Density-matrix conditions for a six-site cluster with seven bonds in the Hubbard model

The six sites have one orbital each, and the seven bonds are 1–2–3–4–5, 1–5, 1–6 and 4–6. The Hamiltonian is H = −t Σ hᵢⱼ + Σ εᵢnᵢ + U Σ nᵢ↑nᵢ↓, where hᵢⱼ = Σσ (c†ᵢσ cⱼσ + h.c.) hops along a bond. Here t = 1 and U = 4, so energies are in units of t. The site energy εᵢ is 1 on sites 5 and 6, and 0 elsewhere.

We bound E₀, the lowest energy of this finite lattice model with eight electrons and any spin, by minimizing ⟨H⟩ under conditions that every two-electron density matrix obeys. The dual solutions are verified in interval arithmetic.

Bounds are rounded outwards (lower ones down, upper ones up). Gaps, gains and their percentages come from the printed numbers.

The one-electron levels are −2.145, −0.618, −0.524, 1, 1.618 and 2.669, so eight free electrons close a shell below a gap of 0.618. The best determinant found, which breaks spin symmetry with |n↑ − n↓| up to 0.76, gives E₀ ≤ 5.8707 and a numerical eigenvector of spin 0 over 225 determinants gives E₀ ≤ 5.1356, a correlation energy of 0.7351.

Averaged over spin rotations and the four permutations of the sites that preserve H, the one- and two-electron density matrices have 135 distinct entries, which fix ⟨H⟩ and are tied by ⟨Σnᵢ⟩ = 8 and ⟨c†c(Σnᵢ − 8)⟩ = 0. Condition D asks for ⟨A†A⟩ ≥ 0 for every combination A of products cc, which gives blocks of 21 singlet and 15 triplet pairs. Alone, it lets all 28 electron pairs take the ground state of two electrons with the one-body terms divided by 7. That energy is at least −0.5108 for a singlet and −0.3948 for a triplet, so E₀ ≥ 28×(−0.5108) = −14.3024. This puts 6.63 electrons in one orbital.

Q does the same for c†c†, and G for c†c less a constant, with 36 charge and 36 spin operators. T1 and T2 ask for ⟨A†A + AA†⟩ ≥ 0 with A made of ccc or of c†cc, in which three-electron terms cancel; T2 has 216 spin-½ and 90 spin-3/2 operators. Symmetry splits the blocks further.

conditions | largest block | seconds | E₀ ≥ | gap/correlation energy
DQ | 10 | 0.05 | 4.507 | 86%
DG | 14 | 0.07 | 4.153 | 134%
DQG | 14 | 0.1 | 5.0271 | 15%
DQG + T1 | 23 | 0.1 | 5.0783 | 7.8%
DQG + T2 terms within a bond | 18 | 0.1 | 5.0278 | 15%
DQG + T2 terms on any two sites | 36 | 0.2 | 5.0641 | 9.7%
DQG + T1 + T2 | 72 | 0.7 | 5.1259 | 1.3%

The optima found violate the missing conditions by these lowest eigenvalues, for A with a unit vector of coefficients over distinct products of spin orbitals.

optimum | Q (singlet, triplet) | G (charge, spin) | T1 (spin ½, 3/2) | T2 (spin ½, 3/2)
D | −2.7, −2.7 | −6.2, −20 | −2.9, −2.9 | −20, −20
DQ | imposed | −0.10, −0.17 | −0.062, −0.045 | −0.21, −0.19
DG | −0.21, −0.060 | imposed | −0.18, −0.024 | −0.24, −0.15
DQG | imposed | imposed | −0.026, −0.010 | −0.048, −0.022
DQG + T1 | imposed | imposed | imposed | −0.015, −0.0097

A most violated T2 operator at the DQG optimum has 2%, 54% and 44% of its weight on one, two and three sites. Of the 0.0988 that T1 and T2 gain together, T1 alone brings 52% and T2 within bonds 1%. Taking one block out of DQG lowers its unrounded bound by 0.608 for Q's singlets, 0.159 for G's spin block, 0.042 for D's singlets, 0.021 for G's charge block and 0.020 for Q's triplets, and by under 0.001 for D's triplets. Some of the uncertified optimal moments compare with the symmetry-averaged trial state's as follows.

moment | DQ | DQG | all five | trial state
⟨n₁⟩ | 1.354 | 1.373 | 1.372 | 1.372
⟨n₂⟩ | 1.293 | 1.327 | 1.287 | 1.278
⟨n₅⟩ | 1.353 | 1.300 | 1.341 | 1.349
⟨n₁↑n₁↓⟩ | 0.373 | 0.408 | 0.418 | 0.420
⟨n₂↑n₂↓⟩ | 0.313 | 0.362 | 0.336 | 0.329
⟨n₅↑n₅↓⟩ | 0.363 | 0.322 | 0.365 | 0.373
⟨h₁₂⟩ | 0.955 | 0.927 | 0.973 | 0.982
⟨h₁₅⟩ | 0.882 | 0.843 | 0.844 | 0.845
⟨h₂₃⟩ | 1.156 | 1.087 | 1.175 | 1.192
⟨S₁·S₂⟩ | −0.182 | −0.123 | −0.134 | −0.137
⟨S₁·S₅⟩ | −0.154 | −0.118 | −0.099 | −0.098
⟨S₂·S₃⟩ | −0.333 | −0.198 | −0.249 | −0.259
natural occupation 3 | 1.910 | 1.907 | 1.907 | 1.907
natural occupation 4 | 1.889 | 1.721 | 1.833 | 1.854
natural occupation 5 | 0.219 | 0.314 | 0.174 | 0.175
natural occupation 6 | 0.090 | 0.166 | 0.171 | 0.145

As U varies, the first three rungs give these lower bounds.

U | best determinant | trial spin | E₀ ≤ | DQ | DG | DQG | last gap/correlation energy
−4 | −17.498 | 0 | −17.581 | −31.149 | −17.648 | −17.594 | 16%
1 | −1.8999 | 0 | −1.9730 | −2.078 | −2.027 | −1.9772 | 5.7%
2 | 0.774 | 0 | 0.497 | 0.208 | 0.235 | 0.477 | 7.2%
4 | 5.8707 | 0 | 5.1356 | 4.507 | 4.153 | 5.0271 | 15%
8 | 14.621 | 0 | 13.761 | 12.739 | 10.878 | 13.449 | 36%
16 | 31.092 | 0 | 30.190 | 28.884 | 22.625 | 29.689 | 56%